Rotational levels of ²⁰⁹Bi¹H up to J = 40

For the ³Σ⁻ state of ²⁰⁹Bi¹H, with electron spin ignored, let ρ = r/(1.809 Å) > 0 be the scaled bond length and z = 1 − 1/ρ. At rotational quantum number J, in cm⁻¹,

H_J = 5.136(−d²/dρ² + J(J + 1)/ρ²) + V, V = 155500z² − 74000z³ − 194000z⁴ − 183000z⁵ + 1000000z⁶.

The constant B = 5.136 belongs to the reduced mass 1.003 u. V was fitted to CCSD(T)/def2-TZVPP energies from 1.44 to 2.54 Å (rms error 10 cm⁻¹ about its unrounded minimum) and made to keep a single well outside that range; the rounded numbers define H_J.

Bound the lowest eigenvalue E(J) for J ≤ 40, and the rotational constant B₀ = 5.136⟨1/ρ²⟩ of the J = 0 state. All claims are about this model, not about experiment.

Bounds, including the coefficients of linear ones, the range of B₀'s percentage change and any figure marked "at least", are rounded outwards (lower ones down, upper ones up). Gaps and percentages come from the printed numbers.

By Sturm's theorem V ≥ 107230z² for all z < 1. The right side is Kratzer's potential, 107230/ρ² − 214460/ρ + 107230. Its 1/ρ² term joins the centrifugal one, leaving a Coulomb problem at any J. With g = 107230/5.136 = 20878.1153 and n = ½ + √(g + (J + ½)²),

E(J) ≥ 107230·(1 − g/n²).

At J = 0, n = 144.993478 and E ≥ 739; at J = 40, n = 150.561205 and E ≥ 8469. The curve 104800(z + 0.005)² − 9, also under V and with its own g = 20404.9844, gives a lower bound β on the next level when n is raised by 1.

Trial functions ρ^p exp(−bρ) have rational moments. For J = 0 take p = 172.4 and b = 171, so that (344.8 − k)⟨zᵏ⁺¹⟩ = (2.8 − 2k)⟨zᵏ⟩ + k⟨zᵏ⁻¹⟩ and ⟨z⟩ = 0.00812, ⟨z²⟩ = 0.00292756, ⟨z³⟩ = 3.713×10⁻⁵, ⟨z⁴⟩ = 2.535×10⁻⁵, ⟨z⁵⟩ = 4.90×10⁻⁸ and ⟨z⁶⟩ = 3.72×10⁻⁷. The kinetic energy is 5.136·171²/343.8 = 436.829 and ⟨V⟩ = 455.236 − 2.748 − 4.917 − 0.009 + 0.372. The sum ε, rounded up below, is an upper bound, and with the variance σ² Temple's lower bound is ε − σ²/(β − ε).

J | Kratzer's bound | p | b | ε | σ² | β | Temple's bound
0 | 739 | 172.4 | 171 | 884.77 | 923 | 2180 | 884.05
10 | 1295 | 172 | 170 | 1440.38 | 973 | 2730 | 1439.62
20 | 2832 | 171.8 | 168 | 2984.17 | 1030 | 4249 | 2983.34
30 | 5265 | 170.6 | 164 | 5454.06 | 1200 | 6653 | 5453.04
40 | 8469 | 168.5 | 158 | 8750.55 | 1440 | 9816 | 8749.20

At J = 40 the gap between the bounds, relative to the rotational energy 7866, is 3.6% with Kratzer's curve (200 ms) and 0.017% with Temple's (70 ms, given β). Mixing in the powers ρ^(p−2) to ρ^(p+2) gives [8750.23195, 8750.23281], or 1.1×10⁻⁵% (4 ms, given β, p and b), and with ρ^(p−4) to ρ^(p+4) the gap is 2.5×10⁻⁷% (6 ms). Those nine functions give 884.58273 ≤ E(0) ≤ 884.58274, 1440.19531 ≤ E(10) ≤ 1440.19532, 2983.95742 ≤ E(20) ≤ 2983.95743, 5453.80284 ≤ E(30) ≤ 5453.80285 and 8750.23268 ≤ E(40) ≤ 8750.23270.

H_J is linear in λ = J(J + 1), so E is a minimum of linear functions and concave in λ. It lies above the chord from λ = 0 to 1640, and below the line given by the J = 0 trial function, whose ⟨1/ρ²⟩ is 342²/(344.8·343.8). For all 41 values of J at once,

884.58 + 4.79612λ ≤ E(J) ≤ 884.77 + 5.06763λ.

At J = 20 (λ = 420) this reads 2898.9504 ≤ E ≤ 3013.1746. The chord loses 85 there, against 150 for Kratzer's curve.

B₀ is the slope at λ = 0, so it lies between the slopes of the chords on either side. The operator is just as well defined for the unphysical λ = ±¼. Thirteen functions give E ≥ 883.315277 at λ = −¼, E ≤ 884.582734 at 0 and E ≥ 885.850167 at ¼, so 5.069732 ≤ B₀ ≤ 5.069828. Zero-point motion thus changes the rotational constant of ²⁰⁹Bi¹H by −1.291% to −1.288%. Dunham's first-order estimate, with ω = 2√(5.136·155500) and a₁ = −74000/155500 − 2, is B + 3B²(1 + a₁)/ω = 5.070654, too high by at least 0.00082.

Concavity also makes the rigid rotor E(0) + B₀λ an upper bound. Its certified excess, beside the usual centrifugal estimate (5.136²/155500)λ², is:

J | excess | estimate
10 | [2.057, 2.069] | 2.05260
20 | [29.912, 29.954] | 29.9239
30 | [145.630, 145.720] | 146.719
40 | [448.71, 448.87] | 456.25

At J = 40 the estimate is too high by at least 7.3.

Gaps and ratios use the printed bounds unless stated. Intermediate decimals and uncertified values are each rounded from full precision.